Bounds on the lowest ²A₁ and ⁴B₂ levels of three electrons on charges 3/2, 3/2, 1/2 and 3/2 (60° rhombus, R = 1.5 bohr)

Three electrons move in the continuum around fixed point charges: X(1), X(2), X(3) and X(4) go round a rhombus of side R, whose angle at X(1) is 60°, where R = 1.5. In atomic units Ĥ = h₁ + h₂ + h₃ + 1/r₁₂ + 1/r₁₃ + 1/r₂₃, with h = −∇²/2 − (3/2)/r_X(1) − (3/2)/r_X(2) − (1/2)/r_X(3) − (3/2)/r_X(4). Energies omit the Coulomb energy among the centres, 2·(3/4)/1.5 + 3·(9/4)/1.5 + (3/4)/2.598 ≈ 5.789. The point group is C2v, with X(1) at (0, 0, 1.04), X(2) at (0, 0.75, −0.26), X(3) at (0, 0, −1.56) and X(4) at (0, −0.75, −0.26). In each of the sectors ²A₁ (totally symmetric) and ⁴B₂ (transforming like y), the levels are E₀ ≤ E₁ ≤ …, with each multiplet counted once. Enclose E₀.

Bounds are rounded outwards (lower ones and ρ down, upper ones up). Percentage gaps come from the printed numbers.

The simplest bound unites the centres. With the hydrogen-like g_A = −∇²/2 − 5/r_A, h = (3/10)g_X(1) + (3/10)g_X(2) + (1/10)g_X(3) + (3/10)g_X(4), so dropping the repulsion and filling each g's shells gives at least −28.125 for doublets (1s² 2s) and −18.75 for quartets (1s 2s 2p). The states of h below −0.61 are counted by the eigenvalues above 1 of its Birman–Schwinger kernel. Expanding that in 1540 Sturmians, with a bound on the rest, shows that eigenvalue number 30 is at most 0.959, so there are only 29: 12×a₁ + 7×b₂ + 7×b₁ + 3×a₂. Gaussian orbitals |i⟩ approximate those, and 4×a₁ + 2×b₂ + b₁ + a₂ more allow for correlation. Bounds on their residuals prove h ≥ Σ eᵢ|i⟩⟨i| − 0.61(1 − P), where P projects on all 37. These are the main ones used below, with their radius about the centre of charge, their mean inverse distance from each kind of centre (which shows where they sit) and their e:

orbital | √⟨r²⟩ | ⟨1/r_X(1)⟩ | ⟨1/r_X(2)⟩ | ⟨1/r_X(3)⟩ | e
1a₁ | 1.04 | 1.01 | 1.13 | 0.62 | −3.890
2a₁ | 1.41 | 1.36 | 0.79 | 0.62 | −2.757
1b₂ | 1.32 | 0.64 | 1.20 | 0.59 | −2.754
1b₁ | 1.72 | 0.62 | 0.66 | 0.50 | −2.012
3a₁ | 2.2 | 0.53 | 0.61 | 0.82 | −1.723
4a₁ | 2.3 | 0.58 | 0.56 | 0.53 | −1.538
2b₂ | 2.3 | 0.59 | 0.55 | 0.43 | −1.422
1a₂ | 2.5 | 0.43 | 0.49 | 0.39 | −1.255

Without repulsion a configuration has its bare energy, the sum of its e. Bazley's projection restores part of the repulsion: by Cauchy–Schwarz, 1/r₁₂ is at least the operator that is (Q r₁₂ Q)⁻¹ on a set Q of orbital pairs and 0 elsewhere. One use of it is to split Ĥ into pairs, as half the sum of hᵢ + hⱼ + 2/rᵢⱼ. Each term is then above −5.509 (³A₁) as a triplet and −6.188 (¹A₁) as a singlet. That gives (3/4)(−5.509 − 6.188) ≥ −8.773 for doublets, which have on average 3/2 pairs of each kind, and (3/2)(−5.509) ≥ −8.264 for quartets, whose three pairs are all triplets. With the three projected repulsions kept together, a state with an electron outside P is only known to lie above the other two electrons' bound plus that electron's −0.61. That is a ceiling on the bounds, at −6.938 − 0.61 = −7.548 for doublets and −6.062 − 0.61 = −6.672 for quartets. With all pairs in Q, the sectors with the lowest bounds are:

sector | lowest configuration | bare | configurations | E₀ ≥
²A₁ | (1a₁)² 2a₁ | −3.890 − 3.890 − 2.757 = −10.537 | 4512 | −8.438
²B₂ | (1a₁)² 1b₂ | −3.890 − 3.890 − 2.754 = −10.534 | 4288 | −8.397
²B₁ | (1a₁)² 1b₁ | −3.890 − 3.890 − 2.012 = −9.792 | 4144 | −7.875
²A₂ | (1a₁)² 1a₂ | −3.890 − 3.890 − 1.255 = −9.035 | 3928 | ceiling
⁴B₂ | 1a₁ 2a₁ 1b₂ | −3.890 − 2.757 − 2.754 = −9.401 | 1982 | −7.675
⁴B₁ | 1a₁ 2a₁ 1b₁ | −3.890 − 2.757 − 2.012 = −8.659 | 1928 | −7.055
⁴A₂ | 1a₁ 1b₂ 1b₁ | −3.890 − 2.754 − 2.012 = −8.656 | 1892 | −7.030
⁴A₁ | 1a₁ 2a₁ 3a₁ | −3.890 − 2.757 − 1.723 = −8.370 | 1968 | −6.933

The next bare energies in ²A₁ are (1a₁)² 3a₁ at −9.503, 1a₁ (2a₁)² at −9.404 and 1a₁ (1b₂)² at −9.398. The next bare energies in ⁴B₂ are 1a₁ 1b₂ 3a₁ at −8.367, 1a₁ 1b₂ 4a₁ at −8.182 and 1a₁ 2a₁ 2b₂ at −8.069. With Q limited to pairs of the lowest orbitals (41 s in all), the ceiling and the first two levels' bounds are:

orbitals | ²A₁ ceiling | E₀ ≥ | E₁ ≥ | ⁴B₂ ceiling | E₀ ≥ | E₁ ≥
2 | −7.633 | −9.400 | −8.747 | −7.255 | −8.864 | −8.369
3 | −7.615 | −8.729 | −8.576 | −6.719 | −7.818 | −7.785
4 | −7.611 | −8.725 | −8.572 | −6.719 | −7.818 | −7.785
6 | −7.591 | −8.538 | −8.243 | −6.704 | −7.762 | −7.517
9 | −7.590 | −8.527 | −8.187 | −6.701 | −7.749 | −7.326
13 | −7.584 | −8.511 | −7.882 | −6.695 | −7.732 | −6.980
29 | −7.577 | −8.495 | −7.805 | −6.690 | −7.719 | −6.925
33 | −7.558 | −8.466 | −7.779 | −6.682 | −7.697 | −6.908
37 | −7.548 | −8.438 | −7.761 | −6.672 | −7.675 | −6.892

For a normalized ψ of K symmetrized correlated Gaussians, λ = ⟨Ĥ⟩ is an upper bound and r = (Ĥ − λ)ψ is the residual. If λ < ρ ≤ E₁, then (Ĥ − E₀)(Ĥ − ρ) ≥ 0, which gives Temple's E₀ ≥ λ − ‖r‖²/(ρ − λ). Even with half its kinetic energy, h is certified to stay above −5. So with T the electrons' kinetic energy and any s > 0, Ĥ + c ≥ (T + s)/2 for c = 15 + s/2. Dividing the product by Ĥ + c discounts the residual's short wavelengths, and gives the weighted bound E₀ ≥ λ − μ(ρ + c)/(ρ − λ) for a certified μ ≥ 2⟨r|(T + s)⁻¹|r⟩. Both norms are rounded up far enough to cover the rounding of λ.

²A₁ has ρ = −7.761, s = 2 and c = 16:

K | λ | ‖r‖² | μ | Temple's bound | weighted bound | seconds
2 | −8.060 | 5.64 | 0.461 | −27.0 | −20.763 | 0.3
4 | −8.204 | 5.18 | 0.265 | −19.9 | −13.133 | 0.6
8 | −8.287 | 3.70 | 0.140 | −15.33 | −10.480 | 1.3
16 | −8.329 | 2.73 | 0.0667 | −13.14 | −9.297 | 3.2
32 | −8.356 | 1.83 | 0.0245 | −11.44 | −8.696 | 9.3
64 | −8.364 | 1.03 | 0.00791 | −10.08 | −8.473 | 32
128 | −8.3673 | 0.576 | 0.00246 | −9.318 | −8.4008 | 110

In the last row ρ − λ = 0.6063, so the weighted bound subtracts 0.00246·8.239/0.6063 ≤ 0.0335.

⁴B₂ has ρ = −6.892, s = 5 and c = 17.5:

K | λ | ‖r‖² | μ | Temple's bound | weighted bound | seconds
2 | −7.366 | 5.70 | 0.299 | −19.4 | −14.058 | 0.2
4 | −7.517 | 4.34 | 0.134 | −14.47 | −9.792 | 0.5
8 | −7.591 | 3.51 | 0.0749 | −12.62 | −8.728 | 1.2
16 | −7.621 | 2.75 | 0.0375 | −11.40 | −8.167 | 3.0
32 | −7.637 | 1.54 | 0.0111 | −9.71 | −7.796 | 9.2
64 | −7.6424 | 0.866 | 0.00344 | −8.80 | −7.6911 | 30
128 | −7.6438 | 0.459 | 0.000899 | −8.255 | −7.6565 | 120

In the last row ρ − λ = 0.7518, so the weighted bound subtracts 0.000899·10.608/0.7518 ≤ 0.0127.

Here are the lower bounds together. In brackets is each one's gap to the best upper bound, relative to the ionization energy (the ion's ground energy, from a separate trial function, less this level's upper bound: −6.899 + 8.367 = 1.468 for ²A₁) and the mean electron repulsion (1.658 for ⁴B₂).

method | ²A₁ | ⁴B₂
united centres | −28.125 (1346%) | −18.75 (670%)
bare | −10.537 (148%) | −9.401 (106%)
pairs | −8.773 (28%) | −8.264 (37%)
Bazley, 37 orbitals | −8.438 (4.8%) | −7.675 (1.9%)
Temple | −9.318 (65%) | −8.255 (37%)
weighted | −8.4008 (2.3%) | −7.6565 (0.77%)
E₀ ∈ | [−8.4008, −8.3673] | [−7.6565, −7.6438]

⁴B₂ − ²A₁ is in [0.7108, 0.7570], and the first row whose bound on ⁴B₂ proves that order is "pairs". Adding at least 5.788 for the centres puts ²A₁ above −2.613, at least 0.762 above separated centres with one 1s electron on a charge 3/2, one 1s electron on another charge 3/2 and one 1s electron on another charge 3/2 (−9/8 − 9/8 − 9/8 = −3.375). Adding at least 5.788 for the centres puts ⁴B₂ above −1.869, at least 1.506 above separated centres with one 1s electron on a charge 3/2, one 1s electron on another charge 3/2 and one 1s electron on another charge 3/2. With only ²B₂ ≥ −8.397 from Bazley's projection, this does not prove ²A₁ to be the lowest doublet. The lowest quartet is ⁴B₂, as the same methods give ⁴B₁ ≥ −7.055, ⁴A₂ ≥ −7.030 and ⁴A₁ ≥ −6.933. The last trial functions have these means, which are not bounds (Σ runs over the electrons or their pairs, and equivalent centres are averaged):

state | kinetic energy | r₁₂ | Σ1/rᵢⱼ | Σ1/r_X(1) | Σ1/r_X(2) | Σ1/r_X(3)
²A₁ | 3.774 | 1.87 | 1.972 | 3.051 | 2.864 | 1.884
⁴B₂ | 4.609 | 2.06 | 1.658 | 2.847 | 2.913 | 1.802